Kerr modes with pair creation on an infinite decorated chain of three sites per cell

The a are boson annihilation operators, with no limit on the numbers n = a†a. H is the sum of h over all shifts of the site numbers by multiples of 3. Enclose the ground-state energy per cell, e₀, for
  (a) h = −8a₁†a₁ − 8a₂†a₂ + 2a₃†a₃ + a₁†²a₁² + a₂†²a₂² + 3a₃†²a₃² − (6a₁a₃ + 6a₁² + 2a₂a₃ + 4a₂a₄ + 2a₂a₅ + 8a₂² + 2a₃a₄ + 6a₃² + h.c.)
  (b) h = 2a₁†a₁ − 4a₂†a₂ + 2a₃†a₃ + a₁†²a₁² + 3a₂†²a₂² + 2a₃†²a₃² − (6a₁a₃ + 8a₁² + 2a₂a₃ + 2a₂a₄ + 4a₂a₅ + 6a₂² + 2a₃a₄ + 8a₃² + h.c.)
  (c) h = −4a₁†a₁ + 2a₂†a₂ − 4a₃†a₃ + a₁†²a₁² + 3a₂†²a₂² + 2a₃†²a₃² − (6a₁a₃ + 4a₁² + a₂a₃ + 6a₂a₄ + 6a₂a₅ + 3a₂² + 2a₃a₄ + 12a₃² + h.c.)
  (d) h = 4a₁†a₁ + 6a₂†a₂ − 4a₃†a₃ + 3a₁†²a₁² + 2a₂†²a₂² + a₃†²a₃² − (4a₁a₃ + 6a₁² + 4a₂a₃ + 3a₂a₄ + 2a₂a₅ + 2a₂² + 4a₃a₄ + 2a₃² + h.c.)

Bounds are rounded outwards (lower ones down, upper ones up). Percentages come from the rounded numbers as printed.

(a) With |A|² = A†A, put each term that changes the n's into a square:
  |2a₁ − 3a₃†|² = 9 + 4a₁†a₁ + 9a₃†a₃ − (6a₁a₃ + h.c.)
  |a₂ − 2a₃†|² = 4 + a₂†a₂ + 4a₃†a₃ − (2a₂a₃ + h.c.)
  4|a₂ − a₄†|² = 4 + 4a₂†a₂ + 4a₄†a₄ − (4a₂a₄ + h.c.)
  2|a₂ − a₅†|² = 2 + 2a₂†a₂ + 2a₅†a₅ − (2a₂a₅ + h.c.)
  |2a₃ − a₄†|² = 1 + 4a₃†a₃ + a₄†a₄ − (2a₃a₄ + h.c.)
  (1/2)|−12 + a₁²|² = 72 + (1/2)a₁†²a₁² − (6a₁² + h.c.)
  (2/3)|−12 + a₂²|² = 96 + (2/3)a₂†²a₂² − (8a₂² + h.c.)
  (3/2)|−4 + a₃²|² = 24 + (3/2)a₃†²a₃² − (6a₃² + h.c.)
Since a†²a² = n(n − 1), what is left, up to shifts, is −212 and a function of each whole number n:
  (1/2)n₁(n₁ − 1) − 17n₁ ≥ −153, at n₁ = 17
  (1/3)n₂(n₂ − 1) − 17n₂ ≥ −676/3, at n₂ = 26
  (3/2)n₃(n₃ − 1) − 15n₃ ≥ −45, at n₃ = 5
The squares are nonnegative, so adding all this gives e₀ ≥ −1906/3 ≥ −635.3334.

For an upper bound, take coherent states with α = (4, 4, 2) in every cell, which replace each a and a† by its α. Then ⟨h⟩ = −8·16 − 8·16 + 2·4 + 256 + 256 + 3·16 − 12·8 − 12·16 − 4·8 − 8·16 − 4·16 − 16·16 − 4·8 − 12·4 = −536.

Hence −635.3334 ≤ e₀ ≤ −536, a gap of 19% of the trial energy's depth below the vacuum (at 0).

(b) Take
  (3/10)|4a₁ − 5a₃†|² = 15/2 + (24/5)a₁†a₁ + (15/2)a₃†a₃ − (6a₁a₃ + h.c.)
  (1/3)|3a₂ − 2a₃†|² = 4/3 + 3a₂†a₂ + (4/3)a₃†a₃ − (2a₂a₃ + h.c.)
  (1/3)|3a₂ − 2a₄†|² = 4/3 + 3a₂†a₂ + (4/3)a₄†a₄ − (2a₂a₄ + h.c.)
  4|a₂ − a₅†|² = 4 + 4a₂†a₂ + 4a₅†a₅ − (4a₂a₅ + h.c.)
  (1/6)|4a₃ − 3a₄†|² = 3/2 + (8/3)a₃†a₃ + (3/2)a₄†a₄ − (2a₃a₄ + h.c.)
  (8/11)|−11 + a₁²|² = 88 + (8/11)a₁†²a₁² − (8a₁² + h.c.)
  (6/5)|−5 + a₂²|² = 30 + (6/5)a₂†²a₂² − (6a₂² + h.c.)
  (4/3)|−6 + a₃²|² = 48 + (4/3)a₃†²a₃² − (8a₃² + h.c.)
What is left, up to shifts, is −545/3 and
  (3/11)n₁(n₁ − 1) − (169/30)n₁ ≥ −959/30, at n₁ = 11
  (9/5)n₂(n₂ − 1) − 18n₂ ≥ −54, at n₂ = 5
  (2/3)n₃(n₃ − 1) − (19/2)n₃ ≥ −116/3, at n₃ = 8
So e₀ ≥ −3063/10 = −306.3.

For an upper bound, take coherent states with α = (3.2, 2.2, 2.6) in every cell. Then ⟨h⟩ = 2·10.24 − 4·4.84 + 2·6.76 + 104.8576 + 3·23.4256 + 2·45.6976 − 12·8.32 − 16·10.24 − 4·5.72 − 4·7.04 − 8·4.84 − 12·4.84 − 4·8.32 − 16·6.76 = −271.7904.

Hence −306.3 ≤ e₀ ≤ −271.7904, a gap of 13% of the trial energy's depth below the vacuum (at 0).

(c) Take
  6|a₁ − a₃†|² = 6 + 6a₁†a₁ + 6a₃†a₃ − (6a₁a₃ + h.c.)
  (1/6)|3a₂ − 2a₃†|² = 2/3 + (3/2)a₂†a₂ + (2/3)a₃†a₃ − (a₂a₃ + h.c.)
  |3a₂ − 2a₄†|² = 4 + 9a₂†a₂ + 4a₄†a₄ − (6a₂a₄ + h.c.)
  6|a₂ − a₅†|² = 6 + 6a₂†a₂ + 6a₅†a₅ − (6a₂a₅ + h.c.)
  2|a₃ − a₄†|² = 2 + 2a₃†a₃ + 2a₄†a₄ − (2a₃a₄ + h.c.)
  (1/3)|−12 + a₁²|² = 48 + (1/3)a₁†²a₁² − (4a₁² + h.c.)
  (3/4)|−4 + a₂²|² = 12 + (3/4)a₂†²a₂² − (3a₂² + h.c.)
  (4/3)|−9 + a₃²|² = 108 + (4/3)a₃†²a₃² − (12a₃² + h.c.)
What is left, up to shifts, is −560/3 and
  (2/3)n₁(n₁ − 1) − 16n₁ ≥ −104, at n₁ = 12
  (9/4)n₂(n₂ − 1) − (41/2)n₂ ≥ −115/2, at n₂ = 5
  (2/3)n₃(n₃ − 1) − (38/3)n₃ ≥ −200/3, at n₃ = 10
So e₀ ≥ −2489/6 ≥ −414.8334.

For an upper bound, take coherent states with α = (3.5, 2, 3) in every cell. Then ⟨h⟩ = −4·12.25 + 2·4 − 4·9 + 150.0625 + 3·16 + 2·81 − 12·10.5 − 8·12.25 − 2·6 − 12·7 − 12·4 − 6·4 − 4·10.5 − 24·9 = −366.9375.

Hence −414.8334 ≤ e₀ ≤ −366.9375, a gap of 13% of the trial energy's depth below the vacuum (at 0).

(d) Take
  (2/3)|3a₁ − 2a₃†|² = 8/3 + 6a₁†a₁ + (8/3)a₃†a₃ − (4a₁a₃ + h.c.)
  (2/3)|3a₂ − 2a₃†|² = 8/3 + 6a₂†a₂ + (8/3)a₃†a₃ − (4a₂a₃ + h.c.)
  (1/4)|4a₂ − 3a₄†|² = 9/4 + 4a₂†a₂ + (9/4)a₄†a₄ − (3a₂a₄ + h.c.)
  2|a₂ − a₅†|² = 2 + 2a₂†a₂ + 2a₅†a₅ − (2a₂a₅ + h.c.)
  (1/3)|3a₃ − 4a₄†|² = 16/3 + 3a₃†a₃ + (16/3)a₄†a₄ − (4a₃a₄ + h.c.)
  (3/7)|−7 + 2a₁²|² = 21 + (12/7)a₁†²a₁² − (6a₁² + h.c.)
  (2/3)|−3 + a₂²|² = 6 + (2/3)a₂†²a₂² − (2a₂² + h.c.)
  (1/4)|−8 + a₃²|² = 16 + (1/4)a₃†²a₃² − (2a₃² + h.c.)
What is left, up to shifts, is −695/12 and
  (9/7)n₁(n₁ − 1) − (115/12)n₁ ≥ −481/21, at n₁ = 4
  (4/3)n₂(n₂ − 1) − 8n₂ ≥ −16, at n₂ = 3
  (3/4)n₃(n₃ − 1) − (37/3)n₃ ≥ −57, at n₃ = 9
So e₀ ≥ −4307/28 ≥ −153.8215.

For an upper bound, take coherent states with α = (2, 1.8, 2.8) in every cell. Then ⟨h⟩ = 4·4 + 6·3.24 − 4·7.84 + 3·16 + 2·10.4976 + 61.4656 − 8·5.6 − 12·4 − 8·5.04 − 6·3.6 − 4·3.24 − 4·3.24 − 8·5.6 − 4·7.84 = −122.2592.

Hence −153.8215 ≤ e₀ ≤ −122.2592, a gap of 26% of the trial energy's depth below the vacuum (at 0).